Li²⁺ in a spherical cavity with a screening cloud and a Neumann wall: local-energy bounds

In atomic units, H = −½∇² − 3/r + 3 − r² acts in the 3D continuum region r < 1, with ∂ψ/∂r = 0 at r = 1. The terms after the first two are the potential of a uniform cloud of charge −2 that fills the ball. Bound E, the lowest level with ℓ = 0, from both sides. Levels are counted within that sector.

Bounds are rounded outwards (lower ones down, upper ones up). Gaps come from the printed numbers.

Put r = x and write the radial function as f(x). On 0 < x < 1,
  Hf = [−x f″ − 2f′ − (6 − 6x + 2x³)f]/(2x).
The boundary condition is f′(1) = 0. If f > 0 inside, E lies between the extremes of the local energy e = Hf/f (Barta). For e to stay finite, f needs f′(0) = −3f(0) (the cusp).

For f = a₀ + a₁x + a₂x² that means 3a₀ + a₁ = 0 and a₁ + 2a₂ = 0, so f = 2 − 6x + 3x². It has a zero between 0 and 1/2, since f(1/2) = −1/4, and gives no bound.

Degree 4 allows:
  f = 5 − 15x + 23x² − 17x³ + 5x⁴,
  f′ = −15 + 46x − 51x² + 20x³,
  f″ = 46 − 102x + 60x²,
  2x·Hf = −18x − 24x² + 130x³ − 102x⁴ − 16x⁵ + 34x⁶ − 10x⁷,
  e = (−9 − 12x + 65x² − 51x³ − 8x⁴ + 17x⁵ − 5x⁶)/(5 − 15x + 23x² − 17x³ + 5x⁴).
Expand both polynomials in x^j(1 − x)^(6 − j):
j | numerator | denominator | ratio
0 | −9 | 5 | −1.80
1 | −66 | 15 | −4.40
2 | −130 | 23 | −5.65
3 | −91 | 25 | −3.64
4 | −26 | 17 | −1.53
5 | −6 | 6 | −1.00
6 | −3 | 1 | −3.00
The denominators are positive, so f has no other zero and e is a weighted mean of the ratios. Rows 2 and 5, rounded outwards, prove −5.66 ≤ E ≤ −1.00. Subdivision sharpens that to −3.92 ≤ E ≤ −1.80, with e least near x = 0.38.

Degree 6 does better:
  f = 19 − 57x + 93x² − 96x³ + 66x⁴ − 27x⁵ + 5x⁶,
  f′ = −57 + 186x − 288x² + 264x³ − 135x⁴ + 30x⁵,
  f″ = 186 − 576x + 792x² − 540x³ + 150x⁴,
  2x·Hf = −102x + 252x² − 224x³ − 48x⁴ + 162x⁵ − 102x⁷ + 54x⁸ − 10x⁹,
  e = (−51 + 126x − 112x² − 24x³ + 81x⁴ − 51x⁶ + 27x⁷ − 5x⁸)/(19 − 57x + 93x² − 96x³ + 66x⁴ − 27x⁵ + 5x⁶).
Expand both polynomials in x^j(1 − x)^(8 − j):
j | numerator | denominator | ratio
0 | −51 | 19 | −2.684
1 | −282 | 95 | −2.968
2 | −658 | 226 | −2.912
3 | −906 | 329 | −2.754
4 | −879 | 316 | −2.782
5 | −602 | 206 | −2.922
6 | −267 | 90 | −2.967
7 | −69 | 24 | −2.875
8 | −9 | 3 | −3.000
Rows 8 and 0 prove −3.000 ≤ E ≤ −2.684.

The next level in the sector is Δ ≈ 6.36 higher. Polynomials fitted to flatten e about a numerical solution's energy, checked exactly, give:
degree | lower | upper | gap/Δ | seconds
4 | −3.8 | −1.8 | 0.31 | 0.007
6 | −2.914 | −2.857 | 0.0090 | 0.01
8 | −2.88631 | −2.88574 | 9.0e-5 | 0.01
10 | −2.88602252 | −2.88602207 | 7.1e-8 | 0.01

At E ≈ −2.886 the eigenfunction's series begins 1 − 3x + 4.96x² − 5.42x³ + 4.45x⁴ − 2.82x⁵, and f/19 begins 1 − 3x + 4.89x² − 5.05x³ + 3.47x⁴ − 1.42x⁵. The printed f of degree 6 has ⟨r⟩ ≈ 0.5893, against 0.5926 for the eigenfunction (both uncertified). Its bounds are 0.050 Δ apart, while its mean energy is only 4.5e-5 Δ above E (from unrounded values).

The sector's lowest level of H + g/r is concave in g, with slope ⟨1/r⟩. Local-energy bounds put it above −2.6537 at g = 0.1, above −3.1261 at g = −0.1 and below −2.8860 at g = 0. The two chords give 2.323 ≤ ⟨1/r⟩ ≤ 2.401.